Three spins coupled to one boson mode

X and Z are Pauli matrices, a string is a product of them, and a annihilates a boson. Enclose the lowest eigenvalue E₀ of
  (a) H = −2Z₁Z₂ − 2Z₁Z₃ − X₁ − 2X₂ − 2X₃ + 2a†a + (a + a†)(2Z₂ + Z₃)
  (b) H = −2Z₁Z₂ − 2Z₁Z₃ − X₁ − X₂ − 2X₃ + 4a†a + (a + a†)(Z₂ + 2Z₃)
  (c) H = −Z₁Z₂ + Z₁Z₃ − X₁ − 4X₂ − X₃ + 4a†a + (a + a†)(Z₂ + Z₃)
  (d) H = −2Z₁Z₂ − 2Z₁Z₃ − 3X₁ − 2X₂ − 3X₃ + 2a†a + (a + a†)(2Z₂ + Z₃)

Bounds are rounded outwards (lower ones down, upper ones up). Percentages come from the rounded numbers as printed.

(a) A mode of frequency ω that couples to a spin operator Q has ωa†a + (a + a†)Q = ω(a + Q/ω)†(a + Q/ω) − Q²/ω. The first term is nonnegative, and is dropped. Here Q²/ω is
  (2Z₂ + Z₃)²/2 = 5/2 + 2Z₂Z₃, for a
so H ≥ −5/2 + K, with K = −2Z₁Z₂ − 2Z₁Z₃ − X₁ − 2X₂ − 2X₃ − 2Z₂Z₃. On any set of mutually anticommuting strings P, Σ⟨P⟩² ≤ 1, because the operator Σ⟨P⟩P has the mean Σ⟨P⟩² and squares to that same number. These inequalities can be added with weights. The weighted sets
  3 × {Z₁Z₂, X₁}
  2 × {Z₁Z₂, X₂}
  5 × {Z₁Z₃, X₃}
  4 × {X₂, Z₂Z₃}
  1 × {X₃, Z₂Z₃}
add up to 5⟨Z₁Z₂⟩² + 5⟨Z₁Z₃⟩² + 3⟨X₁⟩² + 6⟨X₂⟩² + 6⟨X₃⟩² + 5⟨Z₂Z₃⟩² ≤ 15. By Cauchy–Schwarz, with each squared coupling divided by its coefficient in that sum,
  ⟨K⟩² ≤ 15·(4/5 + 4/5 + 1/3 + 4/6 + 4/6 + 4/5) = 61,
so E₀ ≥ −5/2 − √61 ≥ −10.3103.

For an upper bound, give the spins (⟨Z⟩, ⟨X⟩) = (−0.96, 0.28), (−0.96, 0.28), (−0.96, 0.28), so that ⟨Q⟩ is −2.88 for a. A coherent state with a = −⟨Q⟩/ω adds −⟨Q⟩²/ω, and ⟨H⟩ = −2·(−0.96)·(−0.96) − 2·(−0.96)·(−0.96) − 0.28 − 2·0.28 − 2·0.28 − 0.5·8.2944 = −9.2336.

Hence −10.3103 ≤ E₀ ≤ −9.2336, a gap of 12% of the trial energy's depth below the mean over all spin states with no bosons (at 0). Numerically (uncertified) E₀ ≈ −9.3180, so the lower bound has 92% of the slack.

(b) Here Q²/ω is
  (Z₂ + 2Z₃)²/4 = 5/4 + Z₂Z₃, for a
so H ≥ −5/4 + K, with K = −2Z₁Z₂ − 2Z₁Z₃ − X₁ − X₂ − 2X₃ − Z₂Z₃. The weighted sets
  5 × {Z₁Z₂, X₁}
  3 × {Z₁Z₂, X₂}
  8 × {Z₁Z₃, X₃}
  2 × {X₂, Z₂Z₃}
  2 × {X₃, Z₂Z₃}
add up to 8⟨Z₁Z₂⟩² + 8⟨Z₁Z₃⟩² + 5⟨X₁⟩² + 5⟨X₂⟩² + 10⟨X₃⟩² + 4⟨Z₂Z₃⟩² ≤ 20. By Cauchy–Schwarz,
  ⟨K⟩² ≤ 20·(4/8 + 4/8 + 1/5 + 1/5 + 4/10 + 1/4) = 41,
so E₀ ≥ −5/4 − √41 ≥ −7.6532.

For an upper bound, give the spins (⟨Z⟩, ⟨X⟩) = (−0.96, 0.28), (−0.96, 0.28), (−0.96, 0.28), so that ⟨Q⟩ is −2.88 for a. Then ⟨H⟩ = −2·(−0.96)·(−0.96) − 2·(−0.96)·(−0.96) − 0.28 − 0.28 − 2·0.28 − 0.25·8.2944 = −6.88.

Hence −7.6532 ≤ E₀ ≤ −6.88, a gap of 11% of the trial energy's depth below the mean over all spin states with no bosons (at 0). Numerically E₀ ≈ −7.0930, so the lower bound has 72% of the slack.

(c) Here Q²/ω is
  (Z₂ + Z₃)²/4 = 1/2 + (1/2)Z₂Z₃, for a
so H ≥ −1/2 + K, with K = −Z₁Z₂ + Z₁Z₃ − X₁ − 4X₂ − X₃ − (1/2)Z₂Z₃. The weighted sets
  8 × {Z₁Z₂, X₂}
  3 × {Z₁Z₃, X₁}
  3 × {Z₁Z₃, X₃}
  4 × {X₂, Z₂Z₃}
add up to 8⟨Z₁Z₂⟩² + 6⟨Z₁Z₃⟩² + 3⟨X₁⟩² + 12⟨X₂⟩² + 3⟨X₃⟩² + 4⟨Z₂Z₃⟩² ≤ 18. By Cauchy–Schwarz,
  ⟨K⟩² ≤ 18·(1/8 + 1/6 + 1/3 + 16/12 + 1/3 + (1/4)/4) = 339/8,
so E₀ ≥ −7.0097.

For an upper bound, give the spins (⟨Z⟩, ⟨X⟩) = (0.6, 0.8), (0, 1), (−0.6, 0.8), so that ⟨Q⟩ is −0.6 for a. Then ⟨H⟩ = 0.6·(−0.6) − 0.8 − 4 − 0.8 − 0.25·0.36 = −6.05.

Hence −7.0097 ≤ E₀ ≤ −6.05, a gap of 16% of the trial energy's depth below the mean over all spin states with no bosons (at 0). Numerically E₀ ≈ −6.5741, so the upper bound has 55% of the slack.

(d) Here Q²/ω is
  (2Z₂ + Z₃)²/2 = 5/2 + 2Z₂Z₃, for a
so H ≥ −5/2 + K, with K = −2Z₁Z₂ − 2Z₁Z₃ − 3X₁ − 2X₂ − 3X₃ − 2Z₂Z₃. The weighted sets
  7 × {Z₁Z₂, X₁}
  1 × {Z₁Z₃, X₁}
  6 × {Z₁Z₃, X₃}
  5 × {X₂, Z₂Z₃}
  2 × {X₃, Z₂Z₃}
add up to 7⟨Z₁Z₂⟩² + 7⟨Z₁Z₃⟩² + 8⟨X₁⟩² + 5⟨X₂⟩² + 8⟨X₃⟩² + 7⟨Z₂Z₃⟩² ≤ 21. By Cauchy–Schwarz,
  ⟨K⟩² ≤ 21·(4/7 + 4/7 + 9/8 + 4/5 + 9/8 + 4/7) = 2001/20,
so E₀ ≥ −12.5025.

For an upper bound, give the spins (⟨Z⟩, ⟨X⟩) = (0.8, 0.6), (0.96, 0.28), (0.8, 0.6), so that ⟨Q⟩ is 2.72 for a. Then ⟨H⟩ = −2·0.8·0.96 − 2·0.8·0.8 − 3·0.6 − 2·0.28 − 3·0.6 − 0.5·7.3984 = −10.6752.

Hence −12.5025 ≤ E₀ ≤ −10.6752, a gap of 17% of the trial energy's depth below the mean over all spin states with no bosons (at 0). Numerically E₀ ≈ −10.8504, so the lower bound has 90% of the slack.